Blume–Capel model on the centred rectangular lattice, with J₁, J₂, J₄, h and D

The infinite centred rectangular lattice consists of the integer points (x, y) with x + y even, with metric R² = x² + 2y². Each site has a spin S = 0 or ±1, and H = Σ J SᵢSⱼ + Σ D Sᵢ² − Σ h Sᵢ, counting each pair once, with couplings labelled by symmetry class.

class | R² | example | pairs per site
1 | 3 | (0,0) to (1,1) | 2
2 | 4 | (0,0) to (2,0) | 1
4 | 11 | (0,0) to (3,1) | 2

Bound the ground-state energy per site, E₀, for (J₁, J₂, J₄, h, D) = (−20, 11, 8, 1, 31), (4, 3, −1, 3, 1), (12, 9, 1, 13, 17), (3, 1, 1, 13, 2), (−8, 4, 3, 4, 8), (8, −5, −5, 3, 8) and (8, 1, −1, 15, 9).

With spatial averages M = ⟨S⟩, Q = ⟨S²⟩ and C = ⟨SᵢSⱼ⟩, the energy per site is E = 2J₁C₁ + J₂C₂ + 2J₄C₄ − hM + DQ. An inequality that holds in every state of a small cluster can be averaged over all the cluster's symmetry images. That makes it a linear constraint on these moments in any configuration, periodic or not. Below, a, b, c, … are the values on a cluster's sites, in order, and brackets give the classes of their pairs. Each step adds a constraint that the last optimum violates, and minimizes E again. The steps were picked from a wider search, with the final certificate known.

For (−20, 11, 8, 1, 31), E = −M + 31Q − 40C₁ + 11C₂ + 16C₄. Term by term, E ≥ −68 at the moments (M, Q, C₁, C₂, C₄) = (1, 0, 1, −1, −1).
On the site a (0,0), the integer N = a has ⟨N⟩ = M and ⟨N²⟩ = Q, so N(N−1) ≥ 0 gives L₁ = −M + Q ≥ 0. It was −1 at the last optimum; now linear programming gives E ≥ −67 at (0, 0, 1, −1, −1).
On (0,0), (1,1) [in class 1], (a−b)(a−b−1) ≥ 0 gives L₂ = Q − C₁ ≥ 0. It was −1; now E ≥ −37 at (1, 1, 1, −1, −1).
On (0,0), (2,0) [in class 2], (a+b)(a+b−1) ≥ 0 gives L₃ = −M + Q + C₂ ≥ 0. It was −1; now E ≥ −36 at (0, 1, 1, −1, −1).
On the triangle a (0,0), b (2,0), c (1,1) [ac, bc in class 1; ab in 2], (a+b−c)(a+b−c−1) ≥ 0 gives L₄ = −M + 3Q − 4C₁ + 2C₂ ≥ 0. It was −3; now E ≥ −24 at (−1, 1, 1, 0, −1).
On (0,0), (3,1) [in class 4], (a+b)(a+b+1) ≥ 0 gives L₅ = M + Q + C₄ ≥ 0. It was −1; now E ≥ −39/2 at (0, 1, 1, 1/2, −1).
On (−2,0), (0,0), (1,1) [bc in 1; ab in 2; ac in 4], a² + c² − ab + 2ac − bc ≥ 0 in all 3³ states, so L₆ = 2Q − C₁ − C₂ + 2C₄ ≥ 0. It was −3/2; now E ≥ −63/5 at (−3/5, 1, 1, 1/5, −2/5).
On the sites of L₄, ab − ac − bc ≥ −1 in all 3³ states, so L₇ = 1 − 2C₁ + C₂ ≥ 0. It was −4/5; now E ≥ −7 at (1/6, 13/18, 2/9, −5/9, −8/9).
The certificate is E + 7 = 5L₄ + 4L₅ + 6L₆ + 7L₇, in which no term is negative. From above, a search of periodic cells suggests S = −1 where x ≡ 0, 1 mod 6; S = +1 for 3, 4; otherwise S = 0 (6-site cell). Per cell SᵢSⱼ sums to 4 over 12, −2 over 6 and −8 over 12 pairs, and the moments are (0, 2/3, 1/3, −1/3, −2/3), so E₀ = −7.
Relative to the ordering energy (a uniformly random configuration’s energy minus this one’s), 62/3 + 7 = 83/3, the gap went 220%, 217%, 108%, 105%, 61%, 45%, 20%, 0, and dropping one constraint reopens it to 18% (L₄), 22% (L₅), 38% (L₆) or 20% (L₇). The simpler choice of S = 0 at (0,0); otherwise S = +1, with periods (2,2), (2,−2) (4-site cell) has moments (3/4, 3/4, 1/2, 1/2, 1/2), so the certificate's nonzero terms are L₄ = 1/2, L₅ = 2, L₆ = 3/2 and L₇ = 1/2, and it lies 5·(1/2) + 4·2 + 6·(3/2) + 7·(1/2) = 23 above the lower bound.

For (4, 3, −1, 3, 1), E = −3M + Q + 8C₁ + 3C₂ − 2C₄. With L₁ to L₇, E ≥ −12 at (1, 1, −1, 0, 1).
On the sites of L₂, (a+b)(a+b−1) ≥ 0 gives L₈ = −M + Q + C₁ ≥ 0. It was −1, but (0, 1, −1, −1, 1) still reaches −12.
On the sites of L₄, ab + ac + bc ≥ −1 in all 3³ states, so L₉ = 1 + 2C₁ + C₂ ≥ 0. It was −2; now E ≥ −20/3 at (2/3, 1, −1/3, −1/3, 1).
On the sites of L₂, −a − b + ab ≥ −1 in all 3² states, so L₁₀ = 1 − 2M + C₁ ≥ 0. It was −2/3; now E ≥ −6 at (1/3, 2/3, −1/3, −1/3, 1).
On the sites of L₅, (a−b)(a−b−1) ≥ 0 gives L₁₁ = Q − C₄ ≥ 0. It was −1/3, but (0, 1, −1, 1, 1) still reaches −6.
On the sites of L₆, −ab − ac + bc ≥ −1 in all 3³ states, so L₁₂ = 1 + C₁ − C₂ − C₄ ≥ 0. It was −2; now E ≥ −17/3 at (1/3, 1, −1/3, −1/3, 1).
The certificate is E + 17/3 = (19/6)L₉ + (3/2)L₁₀ + L₁₁ + (1/6)L₁₂ + (5/6)(1 − C₄). Take S = −1 where x ≡ 0 mod 3; otherwise S = +1 (3-site cell). Per cell SᵢSⱼ sums to −2 over 6, −1 over 3 and 6 over 6 pairs, which matches the optimum, so E₀ = −17/3.
Relative to the ordering energy, 2/3 + 17/3 = 19/3, the gap went 100%, 100%, 16%, 5.3%, 5.3%, 0, and dropping one constraint reopens it to 100% (L₉), 16% (L₁₀), 5.3% (L₁₁) or 5.3% (L₁₂). As C₂ = −1/3 + (1/3)L₉ − (2/3)L₁₂ + (2/3)(1 − C₄), any configuration within ε of E₀ has −1/3 − 4ε ≤ C₂ ≤ −1/3 + (4/5)ε.

For (12, 9, 1, 13, 17), E = −13M + 17Q + 24C₁ + 9C₂ + 2C₄. With L₁ to L₁₂, E ≥ −6 at (1/3, 2/3, −1/3, −1/3, −1).
On the sites of L₄, (a+b+2c)(a+b+2c−1) ≥ 0 gives L₁₃ = −2M + 3Q + 4C₁ + C₂ ≥ 0. It was −1/3; now E ≥ −74/17 at (6/17, 13/17, −5/17, −7/17, −1).
On the parallelogram a (0,0), b (2,0), c (−1,1), d (1,1) [ac, ad, bd in 1; ab, cd in 2; bc in 4], N = 2a+b+c+2d has ⟨N⟩ = 6M and ⟨N²⟩ = 10Q + 16C₁ + 8C₂ + 2C₄, so N(N−1) ≥ 0 gives L₁₄ = −3M + 5Q + 8C₁ + 4C₂ + C₄ ≥ 0. It was −38/17; now E ≥ −2/5 at (2/5, 3/5, −1/5, −1/5, 3/5).
On the sites of L₁₄, N = 2a+b+c+2d has ⟨N⟩ = 6M and ⟨N²⟩ = 10Q + 16C₁ + 8C₂ + 2C₄, so (N−1)(N−2) ≥ 0 gives L₁₅ = 1 − 9M + 5Q + 8C₁ + 4C₂ + C₄ ≥ 0. It was −7/5; now E ≥ −1/6 at (1/6, 1/4, −1/12, −1/12, 1/4).
The certificate is E + 1/6 = 4L₈ + L₁₃ + (11/6)L₁₄ + (1/6)L₁₅. Take S = −1 where x ≡ 0 mod 6; S = +1 for 1, 5; otherwise S = 0 (6-site cell). Per cell SᵢSⱼ sums to −4 over 12, 1 over 6 and 0 over 12 pairs, and the moments are (1/6, 1/2, −1/3, 1/6, 0), so E₀ = −1/6.
Relative to the ordering energy, 34/3 + 1/6 = 23/2, the gap went 51%, 36%, 2.0%, 0, and dropping one constraint reopens it to 2.1% (L₈), 1.3% (L₁₃), 19% (L₁₄) or 2.0% (L₁₅). The simpler choice of S = −1 where x ≡ 0 mod 2; otherwise S = +1 (2-site cell) has moments (0, 1, −1, 1, −1), so the certificate's nonzero term is L₁₅ = 1, and it lies (1/6)·1 = 1/6 above the lower bound.

For (3, 1, 1, 13, 2), E = −13M + 2Q + 6C₁ + C₂ + 2C₄. With L₁ to L₁₅, E ≥ −253/36 at (23/36, 35/36, 5/18, −1/3, −1).
On the sites of L₅, (a+b)(a+b−1) ≥ 0 gives L₁₆ = −M + Q + C₄ ≥ 0. It was −2/3; now E ≥ −35/6 at (7/12, 1, 1/6, −5/12, −5/12).
On the sites of L₆, −3a − 3b − 5c + a² + b² + 3c² + 2ab + 4ac + 4bc ≥ −2 in all 3³ states, so L₁₇ = 2 − 11M + 5Q + 4C₁ + 2C₂ + 4C₄ ≥ 0. It was −5/4; now E ≥ −65/12 at (1/6, 1, −2/3, 5/12, −5/6).
On the sites of L₁₄, N = a+b+c+d has ⟨N⟩ = 4M and ⟨N²⟩ = 4Q + 6C₁ + 4C₂ + 2C₄, so N(N−1) ≥ 0 gives L₁₈ = −2M + 2Q + 3C₁ + 2C₂ + C₄ ≥ 0. It was −1/3; now E ≥ −43/8 at (1/4, 1, −1/2, 3/8, −3/4).
On the sites of L₅, −a − b + ab ≥ −1 in all 3² states, so L₁₉ = 1 − 2M + C₄ ≥ 0. It was −1/4; now E ≥ −21/4 at (1/4, 3/4, −1/2, 1/2, −1/2).
The certificate is E + 21/4 = (1/4)L₈ + 4L₁₀ + (1/4)L₁₇ + (1/4)L₁₈ + (3/4)L₁₉. Take S = −1 at (0,0); S = 0 at (0,2); otherwise S = +1, with periods (2,2), (2,−2) (4-site cell). Per cell SᵢSⱼ sums to −4 over 8, 2 over 4 and −4 over 8 pairs, which matches the optimum, so E₀ = −21/4.
Relative to the ordering energy, 4/3 + 21/4 = 79/12, the gap went 27%, 8.9%, 2.5%, 1.9%, 0, and dropping one constraint reopens it to 39% (L₁₀) or 1.9% (L₁₉). Dropping just L₈, L₁₇ or L₁₈ costs nothing. For general couplings the multipliers are (12J₁ − 10J₂ + 12J₄ − 3h + D)/4 on L₈, (J₂ − 4J₄ + h − D)/2 on L₁₀, (2J₂ + h + D − 4J₁ − 4J₄)/4 on L₁₇, (4J₁ + 4J₄ − h − D)/4 on L₁₈ and (12J₁ − 8J₂ + 20J₄ − 3h − 3D)/4 on L₁₉. Varying J₂ alone, the proof holds for 1/2 ≤ J₂ ≤ 11/10. Below 1/2 the structure is beaten by S = −1 where x ≡ 0 mod 2; otherwise S = +1 (2-site cell), with moments (0, 1, −1, 1, −1).

For (−8, 4, 3, 4, 8), E = −4M + 8Q − 16C₁ + 4C₂ + 6C₄. With L₁ to L₁₉, E ≥ −70/11 at (5/11, 9/11, 9/11, 7/11, −1/11).
On a (0,0), b (2,0), c (−1,1), d (3,1), add these lines, whose means follow the arrows:
  −(c + d) → −2M
  a² + b² + c² + d² → 4Q
  −2(ac + bd) → −4C₁
  −3ab → −3C₂
  2(ad + bc) → 4C₄
Over 3⁴ states the least sum is −1, so L₂₀ = 1 − 2M + 4Q − 4C₁ − 3C₂ + 4C₄ ≥ 0. It was −24/11; now E ≥ −40/7 at (1/7, 5/7, 3/7, −1/7, −4/7).
The certificate is E + 40/7 = (2/3)L₄ + (16/21)L₆ + (36/7)L₇ + (46/21)L₁₆ + (4/7)L₂₀. Take S = −1 where x ≡ 0, 1 mod 7; S = 0 for 2, 6; otherwise S = +1 (7-site cell). Per cell SᵢSⱼ sums to 6 over 14, −1 over 7 and −8 over 14 pairs, which matches the optimum, so E₀ = −40/7.
Relative to the ordering energy, 16/3 + 40/7 = 232/21, the gap went 5.9%, 0, and dropping one constraint reopens it to 5.2% (L₄), 1.4% (L₆), 21% (L₇), 1.6% (L₁₆) or 5.9% (L₂₀). For general couplings the multipliers are (D − 2J₄)/3 on L₄, (6J₁ + 6J₂ + 20J₄ − 15h + 5D)/21 on L₆, (6J₂ + 20J₄ − 8J₁ − h − 9D)/14 on L₇, (12J₁ + 12J₂ + 26J₄ + 12h − 4D)/21 on L₁₆ and (3h − 4J₁ − 4J₂ − 4J₄ − D)/14 on L₂₀. Varying h alone, the proof holds for 4/3 ≤ h ≤ 76/15. Below 4/3 the structure is beaten by S = −1 where x ≡ 0, 1 mod 6; S = +1 for 3, 4; otherwise S = 0 (6-site cell), with moments (0, 2/3, 1/3, −1/3, −2/3).

For (8, −5, −5, 3, 8), E = −3M + 8Q + 16C₁ − 5C₂ − 10C₄. With L₁ to L₂₀, E ≥ −33/4 at (−1/2, 1/4, −1/2, 1/4, 1/4).
On the sites of L₂, (a+b)(a+b+1) ≥ 0 gives L₂₁ = M + Q + C₁ ≥ 0. It was −3/4; now E ≥ −201/25 at (−2/25, 13/25, −11/25, 1/25, 13/25).
On the sites of L₆, a² + c² − ab − 2ac + bc ≥ 0 in all 3³ states, so L₂₂ = 2Q + C₁ − C₂ − 2C₄ ≥ 0. It was −12/25; now E ≥ −307/42 at (1/6, 11/14, −10/21, −1/21, 4/7).
On the sites of L₂₀, add:
  −(c + d) → −2M
  a² + b² + c² + d² → 4Q
  2(ac + bd) → 4C₁
  −3ab → −3C₂
  −2(ad + bc) → −4C₄
Over 3⁴ states the least sum is −1, so L₂₃ = 1 − 2M + 4Q + 4C₁ − 3C₂ − 4C₄ ≥ 0. It was −5/21; now E ≥ −64/9 at (−1/9, 2/3, −5/9, 1/9, 1/3).
On the sites of L₄, a² + b² + 2c² + 2ab + 3ac + 3bc ≥ 0 in all 3³ states, so L₂₄ = 2Q + 3C₁ + C₂ ≥ 0. It was −2/9; now E ≥ −7 at (0, 3/4, −1/2, 0, 1/2).
The certificate is E + 7 = (5/2)L₉ + 3L₁₂ + (1/2)L₂₂ + (3/2)L₂₃ + (1/2)L₂₄. Take S = 0 where x ≡ 0, 4 mod 8; S = −1 for 1, 3, 6; otherwise S = +1 (8-site cell). Per cell SᵢSⱼ sums to −8 over 16, 0 over 8 and 8 over 16 pairs, which matches the optimum, so E₀ = −7.
Relative to the ordering energy, 16/3 + 7 = 37/3, the gap went 10%, 8.4%, 2.5%, 0.90%, 0, and dropping one constraint reopens it to 4.4% (L₉), 11% (L₁₂), 1.2% (L₂₂), 2.5% (L₂₃) or 0.90% (L₂₄). As C₄ = 1/2 − L₉ + (1/2)L₁₂ − (3/4)L₂₂ + (3/4)L₂₄, any configuration within ε of E₀ has 1/2 − (3/2)ε ≤ C₄ ≤ 1/2 + (3/2)ε.

For (8, 1, −1, 15, 9), E = −15M + 9Q + 16C₁ + C₂ − 2C₄. With L₁ to L₂₄, E ≥ −5 at (5/22, 17/22, −6/11, 4/11, 1/11).
On the parallelogram a (0,0), b (2,0), c (−1,1), d (1,1), add:
  −(b + c) − 4(a + d) → −10M
  2(a² + d²) → 4Q
  4ad + 2(ac + bd) → 8C₁
  −bc → −C₄
Over 3⁴ states the least sum is −3, so L₂₅ = 3 − 10M + 4Q + 8C₁ − C₄ ≥ 0. It was −7/11; now E ≥ −570/131 at (18/131, 101/131, −73/131, 25/131, 33/131).
On a (1,−1), b (0,0), c (2,0), d (−1,1), e (3,1), add:
  −(d + e) − 2(a + b + c) → −8M
  2(a² + b² + c²) → 6Q
  4(ab + ac) + 2(bd + ce) → 12C₁
  bc → C₂
  −(be + cd) → −2C₄
Over 3⁵ states the least sum is −3, so L₂₆ = 3 − 8M + 6Q + 12C₁ + C₂ − 2C₄ ≥ 0. It was −62/131; now E ≥ −21/5 at (1/5, 3/5, −2/5, 1/5, 1/5).
The certificate is E + 21/5 = (8/5)L₈ + (8/65)L₁₅ + (1/26)L₂₃ + (47/65)L₂₅ + (81/130)L₂₆. Take S = −1 where x ≡ 0 mod 5; S = +1 for 1, 4; otherwise S = 0 (5-site cell). Per cell SᵢSⱼ sums to −4 over 10, 1 over 5 and 2 over 10 pairs, which matches the optimum, so E₀ = −21/5.
Relative to the ordering energy, 6 + 21/5 = 51/5, the gap went 7.8%, 1.5%, 0, and dropping one constraint reopens it to 0.16% (L₁₅), 0.10% (L₂₃), 4.0% (L₂₅) or 1.5% (L₂₆). Dropping just L₈ costs nothing. As Q = 3/5 + (6/5)L₈ + (17/130)L₁₅ + (7/52)L₂₃ − (11/65)L₂₅ − (31/260)L₂₆, any configuration within ε of E₀ has 3/5 − (11/47)ε ≤ Q ≤ 3/5 + (7/2)ε.

The searches whose results were kept took 1 s.